Particular solutions in a notched heptagon

The vertices are A(0, 0), B(4, 0), C(7, 3), D(6, 4), E(5, 4), F(0, 3) and G(2, 1), anticlockwise. Enclose the lowest eigenvalues of the continuum −∇² with hard walls.

Bounds are rounded outwards (lower ones down, upper ones up), and the relative error ε is rounded up.

In polar coordinates about a corner, with θ = 0 on the next side and continuous across the polygon, write [ν] = J_ν(1.17r) sin νθ. If ν is a multiple of 180°/angle, this vanishes on both adjacent sides. The sum u of the terms below solves −∇²u = 1.17²u exactly, and is fitted to be small on the walls. Every fit starts from an accurate finite-element estimate of the level.

corner | angle | terms | r, θ at (3.5, 2) | value there
A | 26.57° | −1.79[6.776] | 4.031, 29.7° | 0.032
B | 135° | 1.59[4/3] + 1.47[8/3] + 0.56[4] | 2.062, 59.0° | 0.960
C | 90° | −0.05[2] | 3.640, 60.9° | −0.012
D | 135° | 0.02[4/3] − 2.86[8/3] | 3.202, 38.7° | −1.246
E | 168.69° | −0.07[1.067] − 3.45[2.134] + 1.01[3.201] | 2.500, 41.8° | −1.446
F | 56.31° | 5.54[3.197] | 3.640, 29.1° | 2.345
G | 288.43° | 0.73[0.624] − 0.61[1.248] + 0.81[1.872] + 0.11[2.496] + 2.15[3.120] + 0.99[3.744] | 1.803, 187.1° | 0.366

side | u at its midpoint, corner by corner | proved bound on its size along the side
AB | 0.0073 + 0.4425 + 0.7491 − 1.3806 + 0.1756 = −0.0061 | 0.0096
BC | −0.3912 + 0.5448 + 0.0601 − 0.0800 − 0.1394 = −0.0057 | 0.014
CD | 0.1226 + 0.2282 + 0.6716 − 0.4960 − 0.5194 = 0.0070 | 0.013
DE | 0.5368 + 0.4061 − 0.0072 + 0.0072 − 0.9245 = 0.0184 | 0.020
EF | −0.0192 − 0.3166 + 0.0026 − 0.4622 + 0.7977 = 0.0023 | 0.015
FG | −0.0026 − 0.4847 + 0.0137 + 0.2362 + 0.2340 = −0.0034 | 0.0057
GA | −0.1078 + 0.0073 + 0.7756 + 0.8981 − 1.5708 = 0.0024 | 0.016

On the disc of radius 1.65 about (3.5, 2), the angular mean of u is 0.999 J₀(1.17r), whose square integrates to 0.999²π×1.65²(J₀² + J₁²), with J₀ = 0.264 and J₁ = 0.580 at the rim. So ‖u‖ ≥ 1.86. Then ε = (wall maximum)√area/‖u‖ ≤ 0.020√17.5/1.86 ≤ 0.045, and Moler–Payne puts a level between 1.17²/(1 ± ε), in [1.30, 1.44]. It is λ₁, since finite elements prove λ₂ ≥ 2.67. Longer sums, with the wavenumber refitted, give:

terms | relative error ε | lower | upper | time
24 | 0.014 | 1.351 | 1.390 | 0.4 s
32 | 0.0066 | 1.361 | 1.380 | 0.6 s
40 | 0.0014 | 1.3684 | 1.3723 | 0.9 s
48 | 0.00057 | 1.3695 | 1.3712 | 1.0 s

With one corner left out and all 40 terms placed at the others, ε is 0.45 without G (ν = 0.624), 0.032 without B (ν = 4/3), 0.0097 without E (ν = 1.067), 0.0070 without D (ν = 4/3), 0.0016 without C (ν = 2), 0.0015 without A (ν = 6.776) and 0.0015 without F (ν = 3.197).

Higher levels are enclosed in the same way, and numbered by finite-element bounds on their neighbours.

level | the one before ≤ | the next ≥ | ε, 48 terms | enclosure
2 | 1.38 | 3.72 | 0.0015 | 2.7012 to 2.7095
3 | 2.71 | 4.50 | 0.00045 | 3.7676 to 3.7711
4 | 3.77 | 5.63 | 0.0020 | 4.571 to 4.590